Certifying the spin gap of a C₁₂H₁₀ hydrocarbon with two squares in the Hubbard model

The molecule is C₁₂H₁₀, with the SMILES C=CC=CC1=CC=C1C1=CC=C1. Its 12 carbons, numbered in that order, have one π orbital each, and the 13 bonds are 1–2–…–12, 5–8 and 9–12. The Hamiltonian is H = −t Σ hᵢⱼ + U Σ nᵢ↑nᵢ↓, where hᵢⱼ = Σσ (c†ᵢσ cⱼσ + h.c.) hops along a bond. Here t = 1 and U = 2, so energies are in units of t.

For 12 π electrons in this finite lattice model, E(S) is the lowest energy with total spin S. Which spin lies lowest, and by how much?

Bounds are rounded outwards (lower ones down, upper ones up). Gaps and ratios come from the rounded numbers.

The Hückel levels are ±2.415, ±1.941, ±1.582, ±0.827, ±0.461 and 0 (twice), so 12 free electrons leave an open shell, with two in the two orbitals at 0. That level is spanned by |1⟩ − |3⟩ + |5⟩ − |7⟩ and |10⟩ − |12⟩, which share no atom. Atoms 1, 3, 5, 7, 9 and 11 form one sublattice, against six in the other, so Lieb's theorem gives S = 0, but not the size of the gap. The table has the first four of the seven possible spins.

S | multiplets | free electrons | E(S) ≤ (Lanczos vector)
0 | 226,512 | −14.45 | −9.7505
1 | 382,239 | −14.45 | −9.7344
2 | 196,625 | −13.53 | −9.1161
3 | 44,044 | −11.88 | −8.0252

The trial states suggest Δ = E(1) − E(0) ≈ 0.0161, but a positive lower bound on Δ needs a lower bound on E(1) above −9.7505. We minimize ⟨H⟩ over moments for which ⟨A†B⟩ is a positive semidefinite matrix, and verify the dual solution in interval arithmetic. The sector enters as ⟨A†Z⟩ = 0 for Z = Σnᵢ − 12 and the total Sᶻ − S and S⁺, which annihilate a multiplet's top state. Moments are averaged over particle–hole conjugation and the symmetry (10↔12). Rung 0 draws A and B from 1, cᵢσ, nᵢ, nᵢ↑nᵢ↓, cᵢ↑cᵢ↓ and the spins Sᵢ, and each later rung adds a family, all together with adjoints, spin-rotated images and i ↔ j.

rung | added | moments | seconds | E(0) ≥ | E(1) ≥ | Δ ≥ | Δ ≤
0 | – | 265 and 469 | 0.5 | −14.4527 | −14.4527 | −4.7022 | 4.7183
1 | nᵢ↓cᵢ↑ on the 12 atoms | 346 and 636 | 0.9 | −10.5530 | −10.3352 | −0.5847 | 0.8186
2 | Sᶻᵢcⱼ↑ + S⁻ᵢcⱼ↓ on the 13 bonds | 649 and 1285 | 3.8 | −10.0669 | −9.9929 | −0.2424 | 0.3325
3 | Sᶻᵢcₖ↑ + S⁻ᵢcₖ↓ on the 13 pairs i, k two bonds apart | 1178 and 2392 | 14 | −9.9481 | −9.8967 | −0.1462 | 0.2137
4 | c†ᵢσ cⱼσ′ and cᵢσ cⱼσ′ on the 13 bonds | 1530 and 3187 | 36 | −9.9435 | −9.8880 | −0.1375 | 0.2091
5 | nᵢcⱼ↑ on the 13 bonds | 2149 and 4482 | 78 | −9.9267 | −9.8712 | −0.1207 | 0.1923

No rung proves Δ > 0: the last leaves 0.1368 between the bounds on E(1), which is 8.5 times the expected gap. The differences of each rung's two lower bounds, 0.2178, 0.0740, 0.0514, 0.0555 and 0.0555 from rung 1 on, are only estimates. At rung 2, a rotation-invariant mixture with only ⟨S²⟩ ≥ 2 has 649 moments and gives E(1) ≥ −10.0685, a loss of 0.0756. Keeping Sᶻ = 1 but dropping the condition on S⁺ gives −9.9940, a loss of 0.0011.

Some uncertified moments at rung 5, beside the symmetry-averaged trial states', are:

moment | S = 0, optimum | S = 0, trial | S = 1, optimum | S = 1, trial
⟨Sᶻ₁⟩ | 0.000 | 0.000 | 0.149 | 0.166
⟨Sᶻ₂⟩ | 0.000 | 0.000 | −0.039 | −0.054
⟨Sᶻ₃⟩ | 0.000 | 0.000 | 0.136 | 0.166
⟨Sᶻ₄⟩ | 0.000 | 0.000 | −0.040 | −0.062
⟨Sᶻ₅⟩ | 0.000 | 0.000 | 0.128 | 0.160
⟨Sᶻ₆⟩ | 0.000 | 0.000 | 0.014 | −0.023
⟨Sᶻ₇⟩ | 0.000 | 0.000 | 0.135 | 0.156
⟨Sᶻ₈⟩ | 0.000 | 0.000 | 0.023 | 0.012
⟨h₁₂⟩ | 1.470 | 1.508 | 1.467 | 1.500
⟨h₂₃⟩ | 1.035 | 1.001 | 1.036 | 1.010
⟨h₃₄⟩ | 1.245 | 1.249 | 1.235 | 1.233
⟨h₄₅⟩ | 1.171 | 1.161 | 1.173 | 1.177
⟨h₅₆⟩ | 0.886 | 0.869 | 0.883 | 0.872
⟨h₅₈⟩ | 0.691 | 0.671 | 0.679 | 0.656
⟨h₆₇⟩ | 1.204 | 1.260 | 1.213 | 1.285
⟨h₇₈⟩ | 0.821 | 0.777 | 0.820 | 0.772
electrons per orbital at −0.827 | 1.892 | 1.884 | 1.884 | 1.886
electrons per orbital at −0.461 | 1.778 | 1.809 | 1.780 | 1.841
electrons per orbital at 0.000 | 1.000 | 1.000 | 1.000 | 1.000
electrons per orbital at 0.461 | 0.222 | 0.191 | 0.220 | 0.159

For other values of U the first rungs give these lower bounds on Δ.

U | E(0) ≤ | E(1) ≤ | difference | rung 1 | rung 2 | rung 3
1 | −11.866 | −11.864 | 0.002 | −0.217 | −0.099 | −0.055
4 | −6.865 | −6.757 | 0.108 | −0.987 | −0.376 | −0.192
8 | −4.115 | −3.943 | 0.172 | −0.934 | −0.330 | −0.083
16 | −2.205 | −2.090 | 0.115 | −0.589 | −0.207 | −0.010